Density-matrix conditions for an eight-dot piece of the triangular lattice in the extended Hubbard model

The dots, with one orbital each, lie on a triangular grid:

 1   2   3   4
   5   6   7
     8

The 13 nearest-neighbour bonds are 1–2–3–4, 5–6–7, 1–5, 2–5, 2–6, 3–6, 3–7, 4–7, 5–8 and 6–8. The Hamiltonian is H = −t Σ hᵢⱼ + U Σ nᵢ↑nᵢ↓ + Σ Vᵢⱼnᵢnⱼ, where hᵢⱼ = Σσ (c†ᵢσ cⱼσ + h.c.) hops along a bond. Here t = 1 and U = 8, so energies are in units of t. The last sum has each pair of dots once. At r spacings apart, Vᵢⱼ is 3/r rounded to 0.01.

We bound E₀, the lowest energy of this finite lattice model with seven electrons and any spin, by minimizing ⟨H⟩ under conditions that every two-electron density matrix obeys. The dual solutions are verified in interval arithmetic.

Bounds are rounded outwards (lower ones down, upper ones up). Gaps, gains and their percentages come from the printed numbers.

The one-electron levels are −3.569, −1.841, −0.651, 0.189, 0.786, 1.367, 1.774 and 1.944, so seven free electrons leave an open shell, with one in the orbital at 0.189. The best determinant found gives E₀ ≤ 37.801 and a Lanczos vector of spin 1/2 over 3920 determinants gives E₀ ≤ 36.814, a correlation energy of 0.987.

Averaged over spin rotations, the one- and two-electron density matrices have 1108 distinct entries, which fix ⟨H⟩ and are tied by ⟨Σnᵢ⟩ = 7 and ⟨c†c(Σnᵢ − 7)⟩ = 0. Condition D asks for ⟨A†A⟩ ≥ 0 for every combination A of products cc, which gives blocks of 36 singlet and 28 triplet pairs. Alone, it lets all 21 electron pairs take the ground state of two electrons with the one-body terms divided by 6. That energy is at least 0.5715 for a singlet and 0.5746 for a triplet, so E₀ ≥ 21×(0.5715) = 12.0015. This puts 3.90 electrons in one orbital.

Q does the same for c†c†, and G for c†c less a constant, with 64 charge and 64 spin operators. T1 and T2 ask for ⟨A†A + AA†⟩ ≥ 0 with A made of ccc or of c†cc, in which three-electron terms cancel. Here their terms lie on at most two dots or on one of the 22 connected triples.

conditions | largest block | seconds | E₀ ≥ | gap/correlation energy
DQ | 36 | 0.8 | 28.483 | 844%
DG | 64 | 1.4 | 36.081 | 74%
DQG | 64 | 1.6 | 36.248 | 57%
DQG + T1 | 100 | 1.9 | 36.441 | 38%
DQG + T2 terms within a bond | 86 | 2.0 | 36.250 | 57%
DQG + T2 terms on any two dots | 176 | 2.7 | 36.366 | 45%
DQG + T1 + T2 | 308 | 13 | 36.575 | 24%
DQG at Sᶻ = ½, without the spin average | 127 | 16 | 36.375 | 44%

The optima found violate the missing conditions by these lowest eigenvalues, for A with a unit vector of coefficients over distinct products of spin orbitals.

optimum | Q (singlet, triplet) | G (charge, spin) | T1 (spin ½, 3/2) | T2 (spin ½, 3/2)
D | −2.5, −2.5 | −8.6, −9.7 | −2.4, −1.0 | −8.3, −8.3
DQ | imposed | −2.1, −1.7 | −0.50, −0.47 | −2.1, −1.7
DG | −0.088, −0.013 | imposed | −0.072, −0.024 | −0.10, −0.031
DQG | imposed | imposed | −0.030, −0.029 | −0.046, −0.036
DQG + T1 | imposed | imposed | imposed | −0.024, −0.018

A most violated T2 operator at the DQG optimum has 1%, 71% and 28% of its weight on one, two and three dots. Of the 0.327 that T1 and T2 gain together, T1 alone brings 59% and T2 within bonds 1%. Taking one block out of DQG lowers its unrounded bound by 6.988 for G's charge block, 0.350 for D's singlets, 0.305 for G's spin block, 0.165 for Q's singlets and 0.014 for D's triplets, and by under 0.001 for Q's triplets. Some of the uncertified optimal moments compare with the trial state's as follows.

moment | DQ | DQG | all five | trial state
⟨n₁⟩ | 0.995 | 1.150 | 1.150 | 1.158
⟨n₂⟩ | 0.776 | 0.724 | 0.720 | 0.705
⟨n₃⟩ | 0.904 | 0.726 | 0.730 | 0.734
⟨n₄⟩ | 0.998 | 1.119 | 1.128 | 1.136
⟨n₅⟩ | 0.940 | 0.722 | 0.719 | 0.718
⟨n₁↑n₁↓⟩ | 0.003 | 0.180 | 0.182 | 0.193
⟨n₂↑n₂↓⟩ | 0.002 | 0.027 | 0.037 | 0.038
⟨n₃↑n₃↓⟩ | 0.007 | 0.027 | 0.039 | 0.043
⟨n₄↑n₄↓⟩ | 0.0005 | 0.136 | 0.143 | 0.143
⟨n₅↑n₅↓⟩ | 0.004 | 0.031 | 0.045 | 0.053
⟨h₁₂⟩ | 0.088 | 1.017 | 1.074 | 1.225
⟨h₁₅⟩ | 0.015 | 0.668 | 0.600 | 0.491
⟨h₂₃⟩ | 0.394 | 0.649 | 0.647 | 0.504
⟨h₂₅⟩ | 0.194 | 0.708 | 0.669 | 0.678
⟨h₂₆⟩ | 0.362 | 0.510 | 0.494 | 0.434
⟨S₁·S₂⟩ | −0.008 | −0.281 | −0.319 | −0.383
⟨S₁·S₅⟩ | −0.006 | −0.094 | −0.055 | 0.010
⟨S₂·S₃⟩ | −0.088 | −0.109 | −0.105 | −0.064
⟨S₂·S₅⟩ | −0.033 | −0.115 | −0.097 | −0.092
natural occupation 3 | 1.000 | 1.678 | 1.651 | 1.716
natural occupation 4 | 0.999 | 0.878 | 0.915 | 0.975
natural occupation 5 | 0.993 | 0.399 | 0.391 | 0.296

As the electron number N varies, the first three rungs give these lower bounds.

N | best determinant | trial spin | E₀ ≤ | DQ | DG | DQG | last gap/correlation energy
3 | −1.456 | 1/2 | −1.903 | −2.210 | −1.977 | −1.954 | 11%
4 | 3.901 | 0 | 3.150 | 2.277 | 3.027 | 3.055 | 13%
5 | 11.766 | 1/2 | 10.912 | 8.799 | 10.686 | 10.705 | 24%
6 | 23.254 | 0 | 22.334 | 17.080 | 21.831 | 21.870 | 50%
7 | 37.801 | 1/2 | 36.814 | 28.483 | 36.081 | 36.248 | 57%
8 | 55.616 | 1 | 54.730 | 42.629 | 53.346 | 53.922 | 91%
9 | 75.754 | 1/2 | 74.881 | 67.259 | 73.580 | 74.407 | 54%